Zero-range trimers of three nucleons of total spin and isospin 1/2

Three nucleons of total spin and isospin 1/2 are at rest in the continuum, with orbital angular momentum L = 0. Units are MeV and fm, with ħ²/2m = 20.74. The spin-singlet and spin-triplet pairs have zero-range s-wave forces, which act only while the third particle's wave number q is below Λ = 1.2. The scattering length is a₁ = −5, −10, −23.7, ∞, 20 or 6 for the first, with a₂ = 5.4. Enclose the trimers' energies E = −B.

Bounds and ranges are rounded outwards (lower ends down, upper ends up), with λ and each entry of Schur's maximum rounded up. Percentage excesses come from the printed bounds.

Counting levels. Below the dimer threshold, the number of levels under −B equals the number of eigenvalues above 1 of the Skorniakov–Ter-Martirosian kernel K(q, q′) on 0 < q < Λ (Birman–Schwinger). With k = ħ²/2m, a pair ij and its spectator l have kinetic energy κp² + νq², where κ = kᵢ + kⱼ and ν = kₗ + kᵢkⱼ/κ, and d(q) is the pair's inverse scattering amplitude. Passing a particle k from a pair κ to a pair κ′ contributes w/(π sin φ) times the Legendre function Q₀(z) = artanh(1/z), where sin φ = k/√(κκ′) and w counts the spin-weighted exchanges:
spin-singlet has κ = 41.48 and ν = 31.11, so d₁(q) = √(0.75q² + 0.02411B) − 1/a₁;
spin-triplet has κ = 41.48 and ν = 31.11, so d₂(q) = √(0.75q² + 0.02411B) − 1/a₂;
w = 1/2 and sin φ ≈ 0.5000 give K₁₁ ≈ 0.3183 Q₀[(41.48q² + 41.48q′² + B)/(41.48qq′)]/√(d₁(q) d₁(q′));
w = 3/2 and sin φ ≈ 0.5000 give K₁₂ ≈ 0.9549 Q₀[(41.48q² + 41.48q′² + B)/(41.48qq′)]/√(d₁(q) d₂(q′));
w = 1/2 and sin φ ≈ 0.5000 give K₂₂ ≈ 0.3183 Q₀[(41.48q² + 41.48q′² + B)/(41.48qq′)]/√(d₂(q) d₂(q′)).
K is symmetric. These decimals are rounded, and everything is calculated from the unrounded κ, ν and sin φ.

Scale invariance. At B = 1/a = 0 and without the cut-off, each block multiplies q^(is − 1/2) by 2w sinh(φs)/[s sin 2φ cosh(πs/2)]. At s = 0 these form the matrix [0.6046, 1.8138; 1.8138, 0.6046], whose top eigenvalue is at most λ = 2.419. It falls to 1 at s₀ ∈ [1.00623, 1.00624], so when every a is infinite there is an Efimov tower, with energy ratios tending to exp(2π/s₀) ≈ 515. Since Q₀ is positive and falls as B grows, Schur's test rules out levels below −B if d(q) ≥ λq√(ν/κ) for all q < Λ. Take a₁ = −23.7, where the threshold is at B ≈ 1.422. The worst q is Λ, so B ≤ max of κ(λΛ√(ν/κ) + 1/a)² − νΛ², that is of 209 and 258.

Sharper tests. A trace of K² or K⁴ below 1 also excludes levels. For two-sided bounds, K is interpolated at n Gauss points on each of about 5 panels (more at shallower depths). Analyticity bounds the error in the Hilbert–Schmidt norm by a δ ∝ 3⁻ⁿ, and no eigenvalue moves by more. For the lowest level:
test | B ≥ | B ≤ | its excess over the best lower bound | time
Schur's test | – | 258 | 6635% | <0.01 s
tr K² < 1 | – | 5.10 | 33% | 0.06 s
tr K⁴ < 1 | – | 3.97 | 3.6% | 0.06 s
n = 7, δ ≈ 0.058 | 2.7 | 4.7 | 23% | 0.1 s
n = 10, δ ≈ 0.0022 | 3.80 | 3.86 | 0.76% | 0.09 s
n = 14, δ ≈ 2.7×10⁻⁵ | 3.8305 | 3.8312 | 0.0097% | 0.1 s
n = 19, δ ≈ 1.1×10⁻⁷ | 3.830828 | 3.830837 | 0.00023% | 0.1 s
At that level K's largest eigenvalues in size are about 1.000, −0.489, 0.160, −0.077 and 0.025; all but the 1 are slack in the traces. The leading eigenvector is 46% spin-singlet and 54% spin-triplet. As the depth below threshold shrinks, the three highest eigenvalues rise (uncertified; the trace runs over all, unrounded):
depth | first | second | third | tr K²
200 | 0.0500 | 0.00022 | 1.2×10⁻⁶ | 0.003126
20 | 0.4190 | 0.0244 | 0.00157 | 0.2197
2 | 1.047 | 0.1756 | 0.0288 | 1.395
0.2 | 1.487 | 0.3467 | 0.0722 | 2.831
0.02 | 1.701 | 0.4304 | 0.0932 | 3.662
0.0002 | 1.813 | 0.4719 | 0.1031 | 4.126

The spectrum, with n = 19 (14 for the last column) and up to five levels. Depths are measured from the threshold.
a₁ | threshold B | depths of the levels | any other is shallower than
−5 | 1.422 | [1.522, 1.523] | 0.0001
−10 | 1.422 | [2.032, 2.033] | 0.0001
−23.7 | 1.422 | [2.408, 2.409] | 0.0001
∞ | 1.422 | [2.728, 2.729] | 0.0001
20 | 1.422 | [3.164, 3.165] | 0.0001
6 | 1.422 | [4.480, 4.481] | 0.0001